BN¹¹⁺ at a bond length of 0.6: finding a lower bound with a short, complete proof

An electron moves around two fixed nuclei on the z axis: A, of charge 7, at z = −0.3, and B, of charge 5, at z = 0.3. Its distances are a from A and b from B. E is the ground-state energy. In atomic units, without the constant Coulomb energy between A and B,
  H = −∇²/2 + V, with V = −7/a − 5/b.
A large variational calculation gives a computed E, which guides the searches but is not used in the proofs. The task is to prove a lower bound without a basis set, and to find an upper bound.

Use the prolate spheroidal coordinates λ = 5(a + b)/3 and μ = 5(a − b)/3, and let p = λ² − μ², so that λ ≥ 1, −1 ≤ μ ≤ 1 and V = 20μ/(3p) − 40λ/p. The lowest state is unique and has no nodes, so it is a function of λ and μ. With Δ = ∇²,
  |∇λ|² = 100(λ² − 1)/(9p), |∇μ|² = 100(1 − μ²)/(9p), ∇λ·∇μ = 0, Δλ = 200λ/(9p), Δμ = −200μ/(9p).

The local energy of φ = exp(−S) is
  W = Hφ/φ = V + ΔS/2 − |∇S|²/2.
For any state ψ of this form, integration by parts gives ⟨ψ|H − W|ψ⟩ = ∫|∇ψ − ψ∇φ/φ|²/2 ≥ 0, so E ≥ inf W (Barta's inequality). Here S must be finite inside the region. It may have cusps, but no kink across a surface, which would add a delta function to W. To be checked by hand, the proof must be short, so allow at most 20 terms in the numerator of W minus a constant, as one fraction in λ and μ. Limits are for ε → 0⁺. Proved bounds are rounded outwards, the window comes from the printed bounds, and its percentage is rounded up.

A beam search adds simple terms to S one at a time, within that limit, with constants sized from the variational calculation. At each step it keeps up to three forms of S, judged by their gap to the computed E and the length of the numerator, and in all it tries about 70. The steps below retrace the start of the winning form, and show in hindsight that all but the last fall short of the final bound. Each new term is compared with others that are picked afterwards, from those that do clearly worse, or from the best few of those that are too long for the search.

Start with S = αλ + βμ, for which
  W = −50α²(λ² − 1)/(9p) − 50β²(1 − μ²)/(9p) + 20(5α − 18)λ/(9p) + 20(3 − 5β)μ/(9p).
A search over simple configurations finds a few that bound inf W from above.
  At λ = 1, μ = ε − 1 (at A), εW tends to C₁ = 50α/9 + 50β/9 − 70/3, which must not be negative.
  At λ = 1, μ = 1 − ε (at B), εW tends to C₂ = 50α/9 − 50β/9 − 50/3, which must not be negative.
  At λ = 1/ε + 1, μ = 0 (far away, in the midplane), W tends to W₁ = −50α²/9.
So inf W ≤ W₁ + 3C₁ + 3C₂ = −50α²/9 + 100α/3 − 120 = −70 − 50(α − 3)²/9. Whatever the coefficients, that is at most −70.

Some candidates for a term γf, with all the coefficients optimized (computed):
  f | terms in the numerator | best γ | inf W
  μ⁴/λ² | 15 | −0.57 | −45
  ln(1 + λ − μ) | 15 | no gain (meaning under about 1% of what is left to gain)
  ln(1 + λ) | 8 | no gain
  μ²/(3 + λ) | 24 | −3.0 | −36
  λμ² | 11 | −0.91 | −44
  μ²/(1 + μ²) | 21 | −2.2 | −41
  ln(2 − μ) | 11 | 5.5 | −34
Another candidate within the limit, 1/(3 − μ), does better at this step. But the winning form has f = ln(2 − μ), for which Δf = (200μ/(2 − μ) − 100(1 − μ²)/(2 − μ)²)/(9p), so that S = αλ + βμ + γ ln(2 − μ).
The winning form has one more term, ln(1 + λ), which raises inf W to about −34.00 (computed). But no short proof is found beyond this step, so stop here.
This step's optimum has α ≈ 2.26, β ≈ 3.88 and γ ≈ 5.54, and gives inf W ≈ −34.31. To leave room to round the coefficients, aim for E ≥ −34.4. No short proof of that is found, so settle for E ≥ −34.7. The best bound proved along the way is E ≥ −34.1, with S = 247λ/100 + 77μ/20 + 11 ln(2 − μ)/2 − 47 ln(1 + λ)/100, but its proof is not short enough to check by hand.

Round the coefficients to fractions one at a time, optimizing the rest again. Repeat with larger denominators, and keep the shortest proof found. With S = 2.25λ + 4μ + 5.75 ln(2 − μ),
  p(V + 34.7) = 347λ²/10 − 40λ + 20μ/3 − 347μ²/10
  pΔS/2 = 25λ − 400μ/9 + 575μ/(9(2 − μ)) − 575(1 − μ²)/(18(2 − μ)²)
  p|∇S|²/2 = 225(λ² − 1)/8 + 50(1 − μ²)(4 − 5.75/(2 − μ))²/9
The variables separate, as p(W + 34.7) = F + G with
  F = 225/8 − 15λ + 263λ²/40
  G = −340μ/9 − 347μ²/10 + 575μ/(9(2 − μ)) − 575(1 − μ²)/(18(2 − μ)²) − 50(1 − μ²)(4 − 5.75/(2 − μ))²/9
Numerically, F is lowest near λ = 1.14, at 19.57, and G near μ = 0.75, at −19.34. As p > 0, it is enough to prove F ≥ 19.5 and G ≥ −19.5.
Clearing the denominators of F,
  N = 40(F − 19.5) = 345 − 600λ + 263λ²
Put λ = 1 + w, with w ≥ 0. Then
  N = 8 − 74w + 263w²
    Its terms come closest to cancelling near w = 0.17, so try simple squares, including some that are small there, and choose among them by linear programming:
    = 7(1 − 6w)² + 1 + 10w + 11w²
Clearing the denominators of G,
  M = 360(2 − μ)²(19.5 + G) = 6455 − 480μ − 21923μ² + 368μ³ + 19508μ⁴
Put μ = 1 − 2v, with 0 ≤ v ≤ 1. Then
  M = 3928 − 69620v + 384916v² − 627200v³ + 312128v⁴
    Its terms come closest to cancelling near v = 0.88, so try simple squares, including some that are small there, and choose among them by linear programming:
    = 84(6 − 55v + 56v²)² + 900(1 − 8v + 7v²)² + 8v(1 − v)²(26 + 573v) + 4 + 12v + 20v⁴
In the final forms, every term is a product of squares and of factors that are nonnegative in the allowed ranges, so W ≥ −34.7 everywhere, and E ≥ −34.7.

For an upper bound, try ψ = P exp(−S), with S = αλ and P a polynomial. With the parameters optimized (computed), a constant polynomial gives −27.96. Add up to three more terms, one at a time, for as long as each closes at least 5% of the gap to the computed E and leaves the working short.
For the first of them, 10 candidates are tried. The best, and a few of those that do clearly worse, would give:
  λ²: −27.96
  μ⁴: −29.71
  λμ: −29.64
  μ³: −29.09
  μ²: −30.03
Keep μ².
The other nine are tried for the next term, and are listed in the same way:
  μ³: −32.02
  λ³: −30.03
  λμ²: −30.03
  μ⁴: −30.07
  μ: −32.63
Keep μ.
The other eight are tried for the next term, and are listed in the same way:
  λ³: −32.63
  λμ²: −32.63
  λ: −32.63
  λ²: −32.63
  μ³: −33.09
Keep μ³.

Take S = 9λ/4 and P = 3 + 7μ² − 4μ − 4μ³. By the variational principle E ≤ ⟨WP² + |∇P|²/2⟩/⟨P²⟩, where ⟨X⟩ is the mean of X with weight exp(−2S). Here
  W = V + ΔS/2 − |∇S|²/2 = 5(135 − 72λ + 32μ − 135λ²)/(24p)
  P² = 9 − 24μ + 58μ² − 80μ³ + 81μ⁴ − 56μ⁵ + 16μ⁶
  |∇P|²/2 = 200(4 − 28μ + 69μ² − 56μ³ − 37μ⁴ + 84μ⁵ − 36μ⁶)/(9p)
The volume element is proportional to λ² − μ², with μ from −1 to 1 and λ from 1 to ∞. Every integrand is then a polynomial times exp(−kλ), and the integrals Aₙ of λⁿ exp(−kλ) obey Aₙ = A₀ + nAₙ₋₁/k.
With the exact means, ⟨P²⟩ ≈ 36.617 and ⟨WP² + |∇P|²/2⟩ ≈ −1211.4, which proves E ≤ −33.08.

Together, −34.7 ≤ E ≤ −33.08, a window of 1.62. The continuum starts at 0, so the state is bound, and the window is at most 4.9% of its binding energy.